A wire network of eight cells at flux 1/12 per square

1 1 2 ·
3 3 4 ·
5 6 7 8

Equal digits mark the unit squares of one cell, and thin wires follow the cells' outlines. With f = 1/12 flux quanta per square, bound the lowest eigenvalue λ of (−i d/ds − a)², where a is the vector potential along a wire and junctions are Kirchhoff. In a superconductor, λ sets the Little–Parks shift of Tc.

Bounds are rounded outwards (lower ones down, upper ones up). Percentages come from the printed bounds.

From the picture's lower left corner, the junctions are at A(2, 3), B(0, 2), C(2, 2), D(3, 2), E(0, 1), F(1, 1), G(2, 1), H(3, 1), I(1, 0), J(2, 0), K(3, 0). A ring of length P whose flux is δ from an integer costs at least (2πδ/P)². Share out each wire's kinetic energy among rings:

cells enclosed | wires | P | flux | level | share | share×level ≥
2 | AC AD CD | 4 | 1/12 | π²/576 | 1/6 | 0.0028
5 | EF EI FI | 4 | 1/12 | π²/576 | 1/3 | 0.0057
8 | HK HK′ | 4 | 1/12 | π²/576 | 1/2 | 0.0085
1, 2 | AB AD BC CD | 8 | 1/4 | π²/256 | 1/3 | 0.0128
5, 6 | EF EI FG GJ IJ | 6 | 1/6 | π²/324 | 1/6 | 0.0050
1, 3, 4, 6 | AB AC BE CD DH EF FI GH GJ IJ | 12 | 1/2 | π²/144 | 1/6 | 0.0114
1, 3, 4, 7 | AB AC BE CD DH EF FG GJ HK JK | 12 | 1/2 | π²/144 | 1/3 | 0.0228
2, 3, 4, 5 | AC AD BC BE DH EI FG FI GH | 12 | 5/12 | 25π²/5184 | 1/6 | 0.0079
1, 2, 4, 6, 7 | AB AD BC CG DH FG FI HK IJ JK | 14 | 1/2 | π²/196 | 1/6 | 0.0083
2, 4, 6, 7, 8 | AC AD CG DH FG FI HK′ IJ JK | 12 | 5/12 | 25π²/5184 | 1/6 | 0.0079
3, 5, 6, 7, 8 | BC BE CG EI GH HK′ IJ JK | 12 | 1/2 | π²/144 | 1/3 | 0.0228

No wire's shares may exceed 1 in all, and each wire collects share×level from every ring through it. The phase θ is for later.

wire | cells beside it | ℓ | θ = 2πf∫x dy | share used | cost per probability
AB | 1 | 3 | 0 | 1 | 0.0128 + 0.0114 + 0.0228 + 0.0083 = 0.0553
AC | 1, 2 | 1 | −π/3 | 1 | 0.0028 + 0.0114 + 0.0228 + 0.0079 + 0.0079 = 0.0528
AD | 2 | 2 | −π/2 | 1 | 0.0028 + 0.0128 + 0.0079 + 0.0083 + 0.0079 = 0.0397
BC | 1, 3 | 2 | 0 | 1 | 0.0128 + 0.0079 + 0.0083 + 0.0228 = 0.0518
BE | 3 | 1 | 0 | 1 | 0.0114 + 0.0228 + 0.0079 + 0.0228 = 0.0649
CD | 2, 4 | 1 | 0 | 1 | 0.0028 + 0.0128 + 0.0114 + 0.0228 = 0.0498
CG | 3, 4 | 1 | −π/3 | 2/3 | 0.0083 + 0.0079 + 0.0228 = 0.0390
DH | 4 | 1 | −π/2 | 1 | 0.0114 + 0.0228 + 0.0079 + 0.0083 + 0.0079 = 0.0583
EF | 3, 5 | 1 | 0 | 1 | 0.0057 + 0.0050 + 0.0114 + 0.0228 = 0.0449
EI | 5 | 2 | 0 | 1 | 0.0057 + 0.0050 + 0.0079 + 0.0228 = 0.0414
FG | 3, 6 | 1 | 0 | 1 | 0.0050 + 0.0228 + 0.0079 + 0.0083 + 0.0079 = 0.0519
FI | 5, 6 | 1 | −π/6 | 1 | 0.0057 + 0.0114 + 0.0079 + 0.0083 + 0.0079 = 0.0412
GH | 4, 7 | 1 | 0 | 2/3 | 0.0114 + 0.0079 + 0.0228 = 0.0421
GJ | 6, 7 | 1 | −π/3 | 2/3 | 0.0050 + 0.0114 + 0.0228 = 0.0392
HK | 7, 8 | 1 | −π/2 | 1 | 0.0085 + 0.0228 + 0.0083 = 0.0396
HK′ | 8 | 3 | −2π/3 | 1 | 0.0085 + 0.0079 + 0.0228 = 0.0392
IJ | 6 | 1 | 0 | 1 | 0.0050 + 0.0114 + 0.0083 + 0.0079 + 0.0228 = 0.0554
JK | 7 | 1 | 0 | 1 | 0.0228 + 0.0083 + 0.0079 + 0.0228 = 0.0618

The cheapest wire bounds the whole, so λ ≥ 0.0390, set by CG. From above, London's trial state has constant modulus. If its phase winds (0, 0, 0, 0, 0, 0, 0, 0) times around the cells, its loop currents 2πj obey Kirchhoff's equations, with lengths as resistances and winding − flux as the source:

6j₁ − j₂ − 2j₃ = −1/6
−j₁ + 4j₂ − j₄ = −1/12
−2j₁ + 6j₃ − j₄ − j₅ − j₆ = −1/6
−j₂ − j₃ + 4j₄ − j₇ = −1/12
−j₃ + 4j₅ − j₆ = −1/12
−j₃ − j₅ + 4j₆ − j₇ = −1/12
−j₄ − j₆ + 4j₇ − j₈ = −1/12
−j₇ + 4j₈ = −1/12

Thus j ≈ (−0.064854, −0.055092, −0.083684, −0.072179, −0.060113, −0.073434, −0.066608, −0.037485), and Σj×(right side) ≈ 0.055166. Times 4π², over the total length 25, this gives λ ≤ 0.08712. The windings (0, 0, 1, 0, 0, 0, 0, 0) give the next-lowest value, 0.1988.

Solving on each wire gives an exact count. The levels below k² number Σ⌊kℓ/π⌋ plus the negative pivots of the Hermitian matrix with diagonal Σ cot kℓ and off-diagonals −Σexp(iθ)/sin kℓ.

Here every kℓ is below π, so only the pivots count.

k | pivots, A to K | count
0.285 | 5.84, 5.54, 8.63, 5.27, 5.66, 8.00, 9.63, 6.36, 4.53, 4.67, 0.0037 | 0
0.2851 | 5.84, 5.54, 8.62, 5.26, 5.66, 8.00, 9.62, 6.35, 4.52, 4.67, −0.00020 | 1

The count gives 0.081225 ≤ λ ≤ 0.081283. The rings reach 48% of that upper bound, and London's exceeds it by 7.2%.

The three methods at this and other fields:

flux f | rings' bound, best shares | λ | London's bound | windings
1/12 | 0.0408 | 0.081225 to 0.081283 | 0.0872 | (0, 0, 0, 0, 0, 0, 0, 0)
1/6 | 0.101 | 0.178 to 0.179 | 0.196 | (0, 0, 1, 0, 0, 0, 0, 0)
1/4 | 0.141 | 0.270 to 0.271 | 0.351 | (1, 0, 1, 0, 0, 0, 0, 0)
1/3 | 0.0846 | 0.247 to 0.248 | 0.365 | (1, 0, 1, 0, 0, 0, 1, 0)
5/12 | 0.0723 | 0.233 to 0.234 | 0.461 | (1, 0, 1, 0, 1, 0, 1, 0)
1/2 | 0.126 | 0.216 to 0.217 | 0.433 | (1, 0, 1, 1, 0, 1, 0, 1)